Error bounds on the occupation of 3a″ in HCS

HCS lies in the yz plane, with z pointing from C to S and H on the +y side. It has C–H = 1.10 Å, C–S = 1.57 Å and ∠HCS = 132°. Ĥ is the Coulomb Hamiltonian of 9 electrons (14 more are frozen) in 8 orbitals: 7a′² 8a′² 9a′² 2a″² 10a′¹ of Hartree–Fock (ROHF) in cc-pVDZ, and the 3 virtual combinations closest to the STO-3G space. Its rounded integrals define a finite-basis problem, not the continuum one. Energies are in mEh, with totals counted from E(ROHF) = −435.898 Eh. The spin-averaged Fock levels are 7a′ −775 (43% on C), 8a′ −570 (62% on S), 9a′ −437 (77% on S), 2a″ −431 (65% on S), 10a′ −140 (73% on C), 3a″ 159 (65% on C), 11a′ 509 (44% on C) and 12a′ 660 (47% on C). Percentages are uncertified weights of orbitals on atoms and, below, of vectors in excitations i → a of the ROHF determinant (only the largest are listed).

ψ is the lowest of 1204 ²A′ states (in Cs), and A is the occupation of 3a″, the number of electrons in that orbital. Operators are projected on these states. Enclose ⟨A⟩ in ψ from the means E, a and standard deviations σ, Δ of Ĥ, A in trial states φ: configuration interaction truncated by excitation rank. A sharp floor under the second level may be used. Bounds are rounded outwards. Widths are taken from the printed bounds; other table entries, intermediate steps and diagnostics use unrounded values.

As an exception, ratios quoted in the text come from the printed numbers. Bounds on sin θ are rounded up, and the worst-case cos θ down.

The one-electron matrix of A has the rounded eigenvalues 0 (×7), 1. Filling the unrounded ones from either end with 5 up spins and 4 down spins gives A₋ = 0 ≤ A ≤ A₊ = 2. The determinant is an eigenstate of A, with Δ = 0, and its σ² = 321² is 13% 2a″² → 3a″², 11% 8a′ 2a″ → 3a″ 12a′ and 9.4% 9a′ 2a″ → 10a′ 3a″. The second ²A′ level (76% 9a′ → 10a′), rounded down, is β = 98. A verified Cholesky factorization of Ĥ − β plus a rank-one term proves that only ψ lies below it (this step needs the whole matrix, and is not timed below).

Write ψ = φ cos θ + χ sin θ, with χ ⊥ φ. Any admixture of levels above β adds to the spread of φ's energy, so (Temple, Eckart) tan θ ≤ σ/(β − E), which for CISD is 107.0/(98 + 71.5): at worst, sin θ = 0.534 and cos θ = 0.8454. If B ⪰ 0 has mean b in φ, Cauchy–Schwarz gives ⟨B⟩ ≥ ⟨ψ|B|φ⟩²/b ≥ (b cos θ − Δ sin θ)²/b for a positive bracket (Weinhold). Here a = 0.063 and Δ = 0.3100. For B = A the bracket is 0.063×0.8454 − 0.3100×0.534 = −0.112, which adds nothing to A₋. For B = 2 − A the bracket is 1.937×0.8454 − 0.3100×0.534 = 1.472, so ⟨A⟩ ≤ 2 − 1.472²/1.937 ≈ 0.89.

The same steps for each trial state, with the milliseconds taken to find it, give:
φ | dimension | ms | E | σ | a | Δ | sin θ ≤ | lower | upper
ROHF | 1 | <0.1 | 0.0 | 321 | 0.000 | 0 | 0.957 | A₋ | 1.83
CIS | 20 | 0.3 | −1.6 | 319 | 0.003 | 0.0573 | 0.955 | A₋ | 1.86
CISD | 148 | 2 | −71.5 | 107 | 0.063 | 0.310 | 0.534 | A₋ | 0.89
CISDT | 504 | 13 | −73.8 | 78.7 | 0.069 | 0.325 | 0.417 | A₋ | 0.65
CISDTQ | 936 | 85 | −76.1 | 25.5 | 0.075 | 0.337 | 0.145 | A₋ | 0.22
CISDTQ5 | 1154 | 160 | −76.3 | 6.85 | 0.075 | 0.339 | 0.0393 | 0.050 | 0.105
CISDTQ56 | 1201 | 180 | −76.3 | 2.28 | 0.075 | 0.339 | 0.0131 | 0.066 | 0.085

The width at CISDTQ56 is 25% of 0.0752, the distance from ROHF's 0 to the uncertified true 0.0752.

Diagonalization (uncertified) gives E₀ = −76.29 and ⟨A⟩ = 0.0752, and locates the slack. For some of the trial states, the table compares the bound on sin θ that an exact E₀ would allow with the true value, and then shows what the error χ is made of and how much it changes ⟨A⟩:
φ | E − E₀ | Eckart's √((E − E₀)/(β − E₀)) | true sin θ | χ | cosine of χ and (A − a)φ | linear term, sin 2θ ⟨χ, Aφ⟩ | ⟨A⟩ − a
CISD | 4.8 | 0.17 | 0.052 | 45% triples | 0.26 | 0.0084 | 0.012
CISDT | 2.5 | 0.12 | 0.035 | 84% quadruples | 0.18 | 0.0041 | 0.0059
CISDTQ | 0.19 | 0.033 | 0.0079 | 87% 5-fold excitations | 0.099 | 0.00053 | 0.00064
CISDTQ5 | 0.012 | 0.0082 | 0.0017 | 90% 6-fold excitations | 0.024 | 2.8×10⁻⁵ | 3.4×10⁻⁵
CISDTQ56 | 0.0010 | 0.0025 | 0.00047 | 97% 7-fold excitations | 0.011 | 3.4×10⁻⁶ | 3.8×10⁻⁶

At CISDT, the bound on sin θ is 12 times the truth: it allows for an error only 174 above E₀, while the root-mean-square excitation is 2260. For CISDT, (A − a)φ is 88% doubles and χ mainly quadruples, and taking the two as parallel overstates the linear term 5.6-fold.

With CISDTQ56's sin θ ≤ 0.0131, other observables are bounded too:
observable | range | ROHF | a | Δ | lower | upper
electric field gradient at S, Σq(3x² − r²)/r⁵ over all other charges q, about that nucleus (in a.u.) | [−9, 10.6] | 1.2 | 1.32 | 3.95 | 1.21 | 1.43
inverse-distance sum at H, Σ1/r over the active electrons, with r measured from the H nucleus (in a₀⁻¹) | [2.24, 5.73] | 3.56 | 3.589 | 0.496 | 3.575 | 3.603

Varying ∠HCS, with new orbitals, CISDTQ56 gives:
∠HCS | β − E | σ | sin θ ≤ | range | a | Δ | lower | upper
90° | 119 | 2.20 | 0.0186 | [0, 2] | 0.088 | 0.339 | 0.075 | 0.102
120° | 158 | 2.31 | 0.0147 | [0, 2] | 0.076 | 0.339 | 0.066 | 0.087
132° | 174 | 2.28 | 0.0131 | [0, 2] | 0.075 | 0.339 | 0.066 | 0.085
140° | 184 | 2.28 | 0.0125 | [0, 2] | 0.074 | 0.338 | 0.066 | 0.084
160° | 198 | 2.37 | 0.0120 | [0, 2] | 0.073 | 0.335 | 0.064 | 0.081